Stretching zero-point energy of 1,2-dichloro-1,1,2,2-tetrafluoroethane

Consider the 7 bonds of 1,2-dichloro-1,1,2,2-tetrafluoroethane (SMILES FC(F)(Cl)C(F)(F)Cl), with the dihedral Cl–C–C–Cl near 65°, leaving out all other motion: 1 and 2 are C–Cl (1.775 Å, a = 1.7 Å⁻¹); 3 is C–C (1.563 Å, a = 1.79 Å⁻¹); 4 and 5 are C–F (1.338 Å, a = 2.13 Å⁻¹); 6 and 7 are C–F (1.334 Å, a = 2.13 Å⁻¹). With Δrᵢ a bond's extension and aᵢ its Morse parameter, let xᵢ = aᵢΔrᵢ ∈ ℝ, pᵢ = −i∂/∂xᵢ and yᵢ = 1 − exp(−xᵢ). Wilson's kinetic matrix and B3LYP/def2-SVP force constants, rounded and without couplings under 0.4%, give symmetric matrices g and f. In cm⁻¹, H = p·gp + y·fy, with

p·gp = 5.45(p₁² + p₂²) + 9p₃² + 10.4(p₄² + p₅² + p₆² + p₇²) − 3.2(p₁p₃ + p₂p₃) − 3.4(p₁p₅ + p₂p₄) − 3.5(p₁p₇ + p₂p₆ + p₃p₆ + p₃p₇) − 3.3(p₃p₄ + p₃p₅) − 4(p₄p₆ + p₅p₇),
y·fy = 29200(y₁² + y₂²) + 32000y₃² + 35600(y₄² + y₅²) + 36200(y₆² + y₇²) + 870y₁y₂ + 3400(y₁y₃ + y₂y₃) + 600(y₁y₄ + y₂y₅) + 8600(y₁y₅ + y₂y₄) + 770(y₁y₆ + y₂y₇) + 8500(y₁y₇ + y₂y₆) + 3900(y₃y₄ + y₃y₅) + 4000(y₃y₆ + y₃y₇) + 800(y₄y₅ + y₄y₇ + y₅y₆) + 9100(y₄y₆ + y₅y₇) + 630y₆y₇.

Bound its lowest eigenvalue E. All claims are about this model, not about experiment.

Bounds, including any figure marked "at least", are rounded outwards (lower ones down, upper ones up); within lower bounds, ε and d·η/2 are rounded up. The percentages below come from the printed numbers.

Uncoupled, each bond would be a Morse oscillator with energy √(gᵢᵢfᵢᵢ) − gᵢᵢ/4, in all 2·397.561 + 534.406 + 2·605.873 + 2·610.980 = 3763.234. Since |2gᵢⱼpᵢpⱼ| ≤ ε(gᵢᵢpᵢ² + gⱼⱼpⱼ²) for ε = |gᵢⱼ|/√(gᵢᵢgⱼⱼ), and likewise for f, paying for the cross terms leaves the shares (0.312, 0.312, −0.162, 0.41, 0.41, 0.393, 0.393) of the gᵢᵢ and (0.642, 0.642, 0.654, 0.647, 0.647, 0.65, 0.65) of the fᵢᵢ. With a share that is negative, this way of separating the bonds gives no useful bound.

Completing a square with any vector field F(x) gives p·gp ≥ div F − F·g⁻¹F. Take F = N(y − η) for a matrix N with diagonal d, so that div F = Σdᵢ(1 − yᵢ), and put η = f⁻¹d/2. What remains is a quadratic form, and

E ≥ tr N − d·η/2 whenever f − Nᵀg⁻¹N ⪰ 0.

For N = diag(224.8, 224.8, 219.2, 418.1, 418.1, 415.5, 415.5) that matrix has the pivots 16300, 16100, 22100, 12400, 11200, 8530, 30.6, and E ≥ 2336 − 4.65. The choice N = √(gf) makes the matrix vanish. Its trace is half the sum of the harmonic frequencies 567.5, 734.2, 1003.1, 1145.5, 1243.3, 1248.3, 1258.2, which before their rounding is at least 3599.99. It has d = (367.93, 367.93, 502.02, 588.26, 588.26, 592.80, 592.80) and η = (0.00386, 0.00386, 0.00584, 0.00648, 0.00648, 0.00643, 0.00643), whose unrounded values give d·η/2 ≤ 10.51.

From above, take the product of exp(−bᵢ(1 − mᵢ)xᵢ + bᵢyᵢ), with b = (73.2, 73.2, 59.63, 58.51, 58.51, 59, 59) and means ⟨y⟩ = m = (0.0043, 0.0043, 0.00629, 0.00665, 0.00665, 0.00661, 0.00661). Its energy is 1877.87 (kinetic) + 1877.73 (variances) + 11.50 (m·fm). Ritz's method multiplies it by polynomials in y. Each distance below is to the best opposite bound, 3589.48 or 3590.25, relative to the anharmonic correction 10.51.

method | bound | distance | time
N diagonal | ≥ 2331.35 | 12000% | 30 ms
N on bonds that meet (31 entries) | ≥ 3567.8 | 214% | 60 ms
N full (49 entries) | ≥ 3589.48 | 7.3% | 20 ms
degree 0 (1 function) | ≤ 3767.2 | 1690% | 50 ms
degree 2 (36 functions) | ≤ 3618.2 | 273% | 70 ms
degree 4 (330 functions) | ≤ 3595.2 | 54% | 90 ms
degree 6 (1716 functions) | ≤ 3591.1 | 15% | 200 ms
degree 8 (6435 functions) | ≤ 3590.25 | 7.3% | 600 ms

So 3589.48 ≤ E ≤ 3590.25 for 1,2-dichloro-1,1,2,2-tetrafluoroethane, and the uncoupled value is too high by at least 170.

Forcing some entries of N to zero, and maximizing its trace again, shows what the 5 kinds of pair with the largest |NᵢⱼNⱼᵢ| are worth; the loss is the fall in the lower bound. Couplings are relative to the geometric mean of the diagonal, and the correlation of the y's is the Ritz state's.

pairs | bonds | in g | in f | correlation | loss
(1,3) (2,3) | C–Cl, C–C | −0.228 | 0.056 | −0.154 | 160
(3,6) (3,7) | C–C, C–F | −0.181 | 0.059 | −0.121 | 130
(3,4) (3,5) | C–C, C–F | −0.171 | 0.058 | −0.115 | 120
(1,7) (2,6) | C–Cl, C–F | −0.232 | 0.131 | −0.180 | 150
(1,5) (2,4) | C–Cl, C–F | −0.226 | 0.133 | −0.178 | 140

Gaps and ratios use the printed bounds unless stated. Intermediate decimals and uncertified values are each rounded from full precision. The final lower bound is that of the full N, kept to eight decimals.